The magnetization curve of the spin-½ Heisenberg chain of corner-sharing hexagons

Each cell n ∈ ℤ has spins aₙ, bₙ, cₙ, dₙ and fₙ of length ½ (ħ = 1), and

H = H₀ − h Sᶻ_total, with H₀ = Σₙ [aₙ·bₙ + aₙ·cₙ + dₙ·aₙ₊₁ + fₙ·aₙ₊₁ + 0.75 (bₙ·dₙ + cₙ·fₙ)].

Bound M, the ground state's Sᶻ per cell, for h ≥ 0.

Bounds on energies, M and h are rounded outwards (lower ones down, upper ones up). Widths come from the printed bounds.

Let e(h) be the ground-state energy per cell. At h = 2.25, the translates of

K = 0.7 a₁·b₁ + 0.3 a₂·b₂ + a₁·c₁ + d₁·a₂ + f₁·a₂ + 0.75 b₁·d₁ + 0.75 c₁·f₁ − 1.1 aᶻ₁ − 1.15 aᶻ₂ − 2 bᶻ₁ − 0.25 bᶻ₂ − 2.25 cᶻ₁ − 2.25 dᶻ₁ − 2.25 fᶻ₁

add up to H. The lowest sectors of K begin at −4.242 for total Sᶻ = ½ (35 states), −4.62902 for 3/2 (21), −4.610 for 5/2 (7) and −4.25 for 7/2 (1). So e(2.25) ≥ −4.630.

Below, L ≤ e comes in the same way from clusters of up to ten spins, with the best added operator that cancels between translates. These are separate certificates, which are not printed, and L(2.25) = −4.5992 improves on the bound from K. A matrix-product state with ⟨H₀⟩ ≤ ε and magnetization m (both rounded safely) gives e ≤ U = ε − hm, rounded up. Reversing all spins shows that M ≥ 0 for h > 0. A ground state at h is a trial state at h′, so (h′ − h)M ≤ U(h) − L(h′), and the best h′ on each side gives the last column. A cluster certificate proves M = 2.5 for h > 2.694.

h | ε | m | U | L | proved M
0 | −2.13 | 0 | −2.13 | −2.205 | within ±0.24
0.25 | −2.1122 | 0.1291 | −2.1444 | −2.207 | 0 to 0.42
0.5 | −2.0034 | 0.4065 | −2.2066 | −2.249 | 0.003 to 0.79
0.75 | −1.6135 | 1.0145 | −2.3743 | −2.402 | 0.50 to 1.43
1 | −1.2202 | 1.5 | −2.7202 | −2.7299 | 1.27 to 1.51
1.25 | −1.2202 | 1.5 | −3.0952 | −3.1013 | 1.461 to 1.504
1.5 | −1.2202 | 1.5 | −3.4702 | −3.4748 | 1.480 to 1.506
1.75 | −1.2202 | 1.5 | −3.8452 | −3.8492 | 1.487 to 1.508
2 | −1.2202 | 1.5 | −4.2202 | −4.2242 | 1.491 to 1.515
2.25 | −1.2202 | 1.5 | −4.5952 | −4.5992 | 1.493 to 1.530
2.5 | −0.8617 | 1.6438 | −4.9712 | −4.9776 | 1.49 to 2.12
2.75 | 1.375 | 2.5 | −5.5 | −5.5 | 2.5

The trial energy −1.2202 − 1.5h exceeds L(1) by at most 0.0097 and L(2.25) by at most 0.004, so 1.5 − 0.0097/(h − 1) ≤ M ≤ 1.5 + 0.004/(2.25 − h) in between. For 1.3125 ≤ h ≤ 1.9375, this keeps M within 1.468 to 1.513, where 3/2 is 3/5 of saturation. The trial state at h = 1 has, averaged over n, ⟨aᶻₙ⟩ = −0.235, ⟨bᶻₙ⟩ = 0.434, ⟨cᶻₙ⟩ = 0.434, ⟨dᶻₙ⟩ = 0.434, ⟨fᶻₙ⟩ = 0.434, ⟨aₙ·bₙ⟩ = −0.367, ⟨aₙ·cₙ⟩ = −0.367, ⟨dₙ·aₙ₊₁⟩ = −0.367, ⟨fₙ·aₙ₊₁⟩ = −0.367, ⟨bₙ·dₙ⟩ = 0.165 and ⟨cₙ·fₙ⟩ = 0.165.

At h = 1.75, the rows 1.25 and 2.25 give (−3.1013 + 3.8452)/0.5 ≤ M ≤ (−3.8452 + 4.5992)/0.5. That interval depends on the cluster (a run of sites in the order a₁, b₁, c₁, d₁, f₁, a₂, …) as follows.

best of up to three clusters of each length, by the sum of both L | L(1.25) | L(2.25) | M(1.75) | width, as a part of saturation | time
a₁…a₂ | −3.374 | −4.65 | 0.94 to 1.61 | 27% | 0.07 s
b₁…c₂ | −3.113 | −4.639 | 1.46 to 1.59 | 5.2% | 0.1 s
a₁…c₂ | −3.111 | −4.5995 | 1.468 to 1.509 | 1.6% | 0.3 s
a₁…d₂ | −3.1047 | −4.5994 | 1.481 to 1.509 | 1.1% | 1 s
first table (up to 10 spins) | −3.1013 | −4.5992 | 1.487 to 1.508 | 0.84% | 5 s

The rounded table can't prove an exactly flat plateau, but it limits how wide one can be. A state of magnetization M has ⟨H₀⟩ ≥ L + hM for every row of the first table. To be a ground state it must lie at or below every trial energy, which is possible only between the fields listed here for chosen values of M.

M | ⟨H₀⟩ ≥ | lowest h | highest h
1/2 | −1.999 | (−1.999 + 2.1122)/(0.5 − 0.1291) ≥ 0.30 | (−1.6135 + 1.999)/(1.0145 − 0.5) ≤ 0.75
3/2 | −1.2242 | (−1.2242 + 1.6135)/(1.5 − 1.0145) ≥ 0.80 | (−0.8617 + 1.2242)/(1.6438 − 1.5) ≤ 2.53